The saturation field of the spin-(1, 1, ½) Heisenberg chain of edge-sharing pentagons

Each cell n ∈ ℤ has spins aₙ, bₙ and cₙ of lengths 1, 1 and ½ (ħ = 1), and

H = H₀ − h Sᶻ_total, with H₀ = Σₙ [aₙ·bₙ₊₁ + 0.5 (bₙ·cₙ + cₙ·aₙ₊₁ + aₙ·bₙ)].

Bracket h_sat, the least h at which the polarized state is a ground state.

Upper bounds are rounded up.

The polarized state has ⟨H₀⟩ = 1 + 2 × 0.5 × 1/2 + 0.5 × 1 = 2 per cell. A magnon (one spin lowered by a step) of momentum k costs an eigenvalue of h + T, where the Hermitian matrix T has

T_aa = −1.75, T_bb = −1.75, T_cc = −1, T_ab = 0.5 + e^(ik), T_ac = 0.25√2 e^(−ik), T_bc = 0.25√2.

With u = cos k, det(h + T) = h³ − 4.5h² − uh + 5.0625h + 0.5u² + 1.125u − 1.625. This is h(h − 3.25)(h − 1.25) at k = 0 and (h − 2.25)(h² − 2.25h + 1) at k = π. Over all k, the largest root in h occurs at k = 0. Below it a magnon lowers the energy, so h_sat ≥ h₁ = 3.25, where det(h + T) = 0.5(u − 1)(u − 3.25).

For each spin let ν = s − Sᶻ and β = S⁺/√(2s). Then, summing the quadratic form over sites, H = const + β†(h + T)β + V, with

V = Σₙ [ν(aₙ)ν(bₙ₊₁) + 0.5 [ν(bₙ)ν(cₙ) + ν(cₙ)ν(aₙ₊₁) + ν(aₙ)ν(bₙ)] + (h − 1.75) ν(aₙ)(ν(aₙ) − 1)/2 + (h − 1.75) ν(bₙ)(ν(bₙ) − 1)/2].

At h = 3.25, with |A|² = A†A, β†(h + T)β = Σₙ [(1/36) |b⁺ₙ + 9c⁺ₙ + a⁺ₙ₊₁|² + (1/936) |18a⁺ₙ + 9a⁺ₙ₊₁ + 26b⁺ₙ₊₁ − a⁺ₙ₊₂|² + (1/52) |a⁺ₙ − 2a⁺ₙ₊₁ + a⁺ₙ₊₂|² + (9/104) |a⁺ₙ − a⁺ₙ₊₁|²]. Every part is nonnegative at h₁, so h_sat = h₁ exactly.

For comparison, H is the sum of the translates of

K = a₁·b₂ + (1/2) (b₁·c₁ + c₁·a₂) + (1/4) (a₁·b₁ + a₂·b₂) − h[(1/2) (aᶻ₁ + aᶻ₂ + bᶻ₁ + bᶻ₂) + cᶻ₁],

whose polarized state lies below all its states with 1, 2, 3 and 4 magnons beyond h ≈ 4.57003, 3.591, 2.731 and 2.200 respectively (no larger number needs more than the highest of these), so h_sat ≤ 4.571. Adding to K the best terms that cancel between translates gives 3.25001.

With coupling g on bₙ·cₙ + cₙ·aₙ₊₁ + aₙ·bₙ, the cluster c₁…c₃ confirms each h₁ as h_sat to 0.00001:

g | h₁ | reached at
−0.5 | 1.75 | k = π
0.25 | 2.625 | k = 0
0.75 | 3.875 | k = 0
1 | 4.5 | k = 0
1.5 | 5.8206 | k ≈ 0.309π
2 | 5 + √5 ≈ 7.2361 | k ≈ 0.400π